Building a superpotential for the Lennard-Jones (12,4) potential in four dimensions, one function at a time

In the continuum in four dimensions, H = −∇² + V(r) (ħ = 1, mass ½), with V(r) = 1000(1/(2r¹²) − 3/(2r⁴)). Bound the lowest level E with ℓ = 0 and with ℓ = 2 by factorizing H. Errors are relative to the binding energy.

Bounds are rounded outwards (lower ones down, upper ones up). Errors come from the printed numbers, unless stated otherwise.

For ℓ = 0 and any φ(r), let A = d/dr − 3/(2r) + φ. On reduced radial functions H = A†A + L, where L = V + φ′ + 3φ/r − φ², so E ≥ inf L (Barta), as A†A ≥ 0. If the solution of Au = 0 has a finite norm and energy, it gives the upper bound ⟨L⟩. Maximizing inf L is a convex problem. Of 30 candidate terms, each step adds the one that does best and can be rounded and proved in interval arithmetic, with near ties going to the shorter formula. A few of the others, picked by rank, are compared with it, using unrounded and uncertified optima. The tables give each step's bounds, L at a few radii, and the time to round and prove the lower bound. Errors are measured from the middle of the node count's interval.

1. Alone, a constant leaves an error of 17%. Using r/√(25 + r²) instead would make it about the same, and using r/(25 + r²) instead would make it about the same. With φ = 2, L = 500/r¹² − 1500/r⁴ + 6/r − 4 ≥ −999, tightest at r ≈ 1.0.
2. Adding r e^(−4r²) removes 98% of the error. That gain would be 95% as large with e^(−5r), 41% with r/√(0.04 + r²) and 11% with 1/√r. With φ = 20.3 − 1190r e^(−4r²), L = 500/r¹² − 1500/r⁴ + 60.9/r − 412.09 − 4760e^(−4r²) + 48314r e^(−4r²) + 9520r²e^(−4r²) − 1416100r²e^(−8r²) ≥ −855.6, tightest at r ≈ 0.97 and 1.1.
3. Adding 1/r⁶ removes 49% of the error. That gain would be 2.7% as large with r e^(−0.25r²), under 1% with 1/(5 + r) and under 1% with 1/r. With φ = 22.6 − 511r e^(−4r²) − 14.92/r⁶, L = 277.3936/r¹² + 44.76/r⁷ + 674.384/r⁶ − 1500/r⁴ + 67.8/r − 510.76 − 15248.24e^(−4r²)/r⁵ − 2044e^(−4r²) + 23097.2r e^(−4r²) + 4088r²e^(−4r²) − 261121r²e^(−8r²) ≥ −853.9, tightest at r ≈ 0.94 and 1.1.
4. Adding e^(−5r) removes 99% of the error. That gain would be 99% as large with r e^(−5r). With φ = 27.42 + 245.5r e^(−4r²) − 19.188/r⁶ − 2134.23e^(−5r), φ′ = 491(0.5 − 4r²)e^(−4r²) + 115.128/r⁷ + 10671.15e^(−5r) and L ≥ −852.13, tightest at r ≈ 1.0 and 1.1.

A validated node count gives −852.117571 < E < −852.117570.
step | lower | error | upper | error | L(0.9) | L(0.97) | L(1) | L(1.1) | time
1 | −999 | 17% | ∞ | – | −513 | −972 | −998 | −864 | 20 ms
2 | −855.6 | 0.41% | ∞ | – | −801.1 | −855.6 | −854.2 | −855.4 | 50 ms
3 | −853.9 | 0.21% | −852.056 | 0.0072% | −848.9 | −853.0 | −852.8 | −852.4 | 70 ms
4 | −852.13 | 0.0015% | −852.117554 | 1.9×10⁻⁶% | −852.120 | −852.125 | −852.130 | −852.128 | 0.2 s

Refitting without one term multiplies the final unrounded error by 800 (a constant), 40 (r e^(−4r²)), 280 (1/r⁶) and 140 (e^(−5r)). At step 4 the dual optimum (uncertified), the lowest-energy distribution that these terms can't rule out, puts probabilities 0.0604, 0.6155 and 0.3241 at r ≈ 0.9083, 1.002 and 1.114. Its ⟨r⟩ ≈ 1.03 and ⟨V⟩ ≈ −924 compare with the true 1.03 and −923.

For ℓ = 2, L = V + φ′ + 7φ/r − φ².

1. Alone, r/(25 + r²) leaves an error of 17%. Using r/√(25 + r²) instead would make it about the same, and using r e^(−0.04r²) instead would make it about the same. With φ = 104r/(25 + r²), L = 500/r¹² − 1500/r⁴ + 832/(25 + r²) − 11024r²/(25 + r²)² ≥ −985, tightest at r ≈ 1.0.
2. Adding r e^(−4r²) removes 56% of the error. That gain would be 87% as large with 1/r⁶. With φ = 307r/(25 + r²) − 614r e^(−4r²), L = 500/r¹² − 1500/r⁴ + 2456/(25 + r²) − 94863r²/(25 + r²)² − 4912e^(−4r²) + 4912r²e^(−4r²) + 376996r²e^(−4r²)/(25 + r²) − 376996r²e^(−8r²) ≥ −907, tightest at r ≈ 1.0 and 5.1.
3. Adding e^(−2r) removes 95% of the error. That gain would be 99.9% as large with r e^(−2r). With φ = 297r/(25 + r²) − 1288r e^(−4r²) + 93e^(−2r), φ′ = −297(5 + r)(r − 5)/(25 + r²)² + 1288(8r² − 1)e^(−4r²) − 186e^(−2r) and L ≥ −847.8, tightest at r ≈ 0.97 and 1.1.

A validated node count gives −844.54 < E < −844.53.
step | lower | error | upper | error | L(0.9) | L(0.97) | L(1) | L(1.1) | time
1 | −985 | 17% | ∞ | – | −497 | −957 | −984 | −853 | 20 ms
2 | −907 | 7.4% | ∞ | – | −578 | −892 | −907 | −821 | 60 ms
3 | −847.8 | 0.39% | ∞ | – | −799.3 | −847.8 | −846.7 | −847.3 | 0.1 s

At step 3 the dual optimum (uncertified), the lowest-energy distribution that these terms can't rule out, puts probabilities 0.3839, 0.6153 and 0.0008 at r ≈ 0.9586, 1.077 and 5.154. Its ⟨r⟩ ≈ 1.03 and ⟨V⟩ ≈ −923 compare with the true 1.03 and −922.